Charge transfer with five strictly correlated electrons on 10 sites of a honeycomb lattice

A finite lattice model has five electrons, at most two per site. Along two unit vectors at 60°, the sites are A (0,0), B (0,1), C (1,1), D (3,1), E (4,1), F (1,2), G (2,2), H (0,3), J (2,3), K (0,4):

  A
   B C   D E
      F G
     H   J
      K

The Coulomb pair energy 36/r is rounded to w = 36, 21, 18, 14, 12, 10, 10, 9, 8, 8 at squared distances r² = 1, 3, 4, 7, 9, 12, 13, 16, 19, 21. A pair on one site has w = 70. For 0 ≤ x ≤ 0.8 the mean occupations are ρ = A 0.9 − x, B 0.5, C 0.6, D 0.8 − x, E 0.1 + x, F 0.5, G 0.7, H 0.6, J 0.3, K x. A plan is a mixture of configurations (lists of occupied sites) with these means, and V(x) is the least mean repulsion of any plan.

The pair energies are
   A  B  C  D  E  F  G  H  J  K
A 70 36 21 10  8 14 10 12  8  9
B    70 36 12  9 21 14 18 10 12
C       70 18 12 36 21 21 14 14
D          70 36 21 36 14 21 12
E             70 14 21 10 18 10
F                70 36 36 21 21
G                   70 21 36 18
H                      70 18 36
J                         70 21
K                            70

Lower bounds. For a potential u on the sites, let c be the least of repulsion minus summed u over the 1452 configurations. Averaging over a plan gives V(x) ≥ c + Σ u_i ρ_i(x), a line of slope u_E + u_K − u_A − u_D. Each u below is optimal at the stated x, and a configuration that attains c is in brackets.
1. At x = 0, u = (18, 44, 54, 27, 0, 71, 59, 35, 23, 7) has c = 210 − 219 = −9 (ABDFG) and Σuρ = 196.9 − 38x, so V ≥ 187.9 − 38x.
2. At x = 0.8, u = (0, 26, 50, 17, 2, 61, 46, 45, 27, 27) has c = 157 − 143 = 14 (ACEGH) and Σuρ = 154.6 + 12x, so V ≥ 168.6 + 12x.
3. Lines 1 and 2 cross at x ≈ 0.39, where u = (15, 41, 50, 27, 0, 63, 56, 33, 25, 13) has c = 174 − 171 = 3 (ABDFJ) and Σuρ = 183.6 − 29x, so V ≥ 186.6 − 29x.
4. Lines 1 and 3 cross at x ≈ 0.14, where u = (14, 40, 50, 27, 0, 67, 59, 32, 24, 8) has c = 174 − 172 = 2 (ABDFJ) and Σuρ = 185.4 − 33x, so V ≥ 187.4 − 33x.
5. Lines 2 and 3 cross at x ≈ 0.44, where u = (0, 26, 51, 28, 1, 64, 57, 47, 26, 27) has c = 184 − 183 = 1 (ACDGH) and Σuρ = 174, so V ≥ 175.
6. Lines 2 and 5 cross at x ≈ 0.53, where u = (0, 26, 51, 18, 1, 64, 47, 47, 26, 27) has c = 157 − 146 = 11 (ACEGH) and Σuρ = 159 + 10x, so V ≥ 170 + 10x.

Upper bounds. At both ends, and wherever the highest line changes, a plan attains it:
x = 0: 0.4 ACDGH + 0.3 ABDFJ + 0.1 ABDFG + 0.1 ACFGH + 0.1 BCEGH costs 0.4·184 + 0.3·174 + 0.1·210 + 0.1·228 + 0.1·183 = 187.9.
Lines 1 and 4, x = 0.5/5 = 0.1: 0.4 ACDGH + 0.3 ABDFJ + 0.1 ACFGK + 0.1 BCEGH + 0.1 BEFGH costs 0.4·184 + 0.3·174 + 0.1·200 + 0.1·183 + 0.1·200 = 184.1.
Lines 4 and 3, x = 0.8/4 = 0.2: 0.3 ACDGH + 0.2 ABDFJ + 0.1 ACEGH + 0.1 ACFGK + 0.1 BCEGH + 0.1 BDFHJ + 0.1 BEFGK costs 0.3·184 + 0.2·174 + 0.1·157 + 0.1·200 + 0.1·183 + 0.1·192 + 0.1·176 = 180.8.
Lines 3 and 5, x = 11.6/29 = 0.4: 0.3 ACEGH + 0.2 BDFJK + 0.1 ACDGH + 0.1 ACFGK + 0.1 BCEGH + 0.1 BDFHJ + 0.1 BEFGK costs 0.3·157 + 0.2·172 + 0.1·184 + 0.1·200 + 0.1·183 + 0.1·192 + 0.1·176 = 175.
Lines 5 and 6, x = 5/10 = 0.5: 0.3 ACEGH + 0.2 BDFJK + 0.1 ACFGK + 0.1 BCEGH + 0.1 BDFHJ + 0.1 BEFGK + 0.1 CEGHK costs 0.3·157 + 0.2·172 + 0.1·200 + 0.1·183 + 0.1·192 + 0.1·176 + 0.1·184 = 175.
Lines 6 and 2, x = 1.4/2 = 0.7: 0.3 CEGHK + 0.2 BEFGK + 0.1 ACEGH + 0.1 ACFJK + 0.1 BCEGH + 0.1 BDFJK + 0.1 BEFHJ costs 0.3·184 + 0.2·176 + 0.1·157 + 0.1·179 + 0.1·183 + 0.1·172 + 0.1·175 = 177.
x = 0.8: 0.4 CEGHK + 0.2 BEFGK + 0.1 ACFJK + 0.1 BCEGH + 0.1 BEFHJ + 0.1 BEFJK costs 0.4·184 + 0.2·176 + 0.1·179 + 0.1·183 + 0.1·175 + 0.1·157 = 178.2.
Mixing neighbouring plans attains it in between, so V is exact throughout. Its greatest sag below its end-to-end chord is 8.05, and relative to that the largest gap was 27% with 2 lines, 14% with 3 or 4 and 4.1% with 5.

At a kink two potentials are optimal, so their difference stops a combination of counts n from fluctuating:
x | slope | in every optimal plan
0.1 | −38 → −33 | 5n(JK) + 4n(DEG) + n(H) = 9, and also n(HJK) = 1
0.2 | −33 → −29 | 4n(K) − n(CDE) − 4n(G) − 5n(F) = −6, and also n(ABFGH) = 3
0.4 | −29 → 0 | 13n(HK) − 16n(AB) = −3
0.5 | 0 → 10 | n(DG) = 1
0.7 | 10 → 12 | 2n(EJ) + n(ABK) − n(H) − 2n(F) = 2
For any bias b between −29 and 0, V(x) − bx is least at x = 0.4.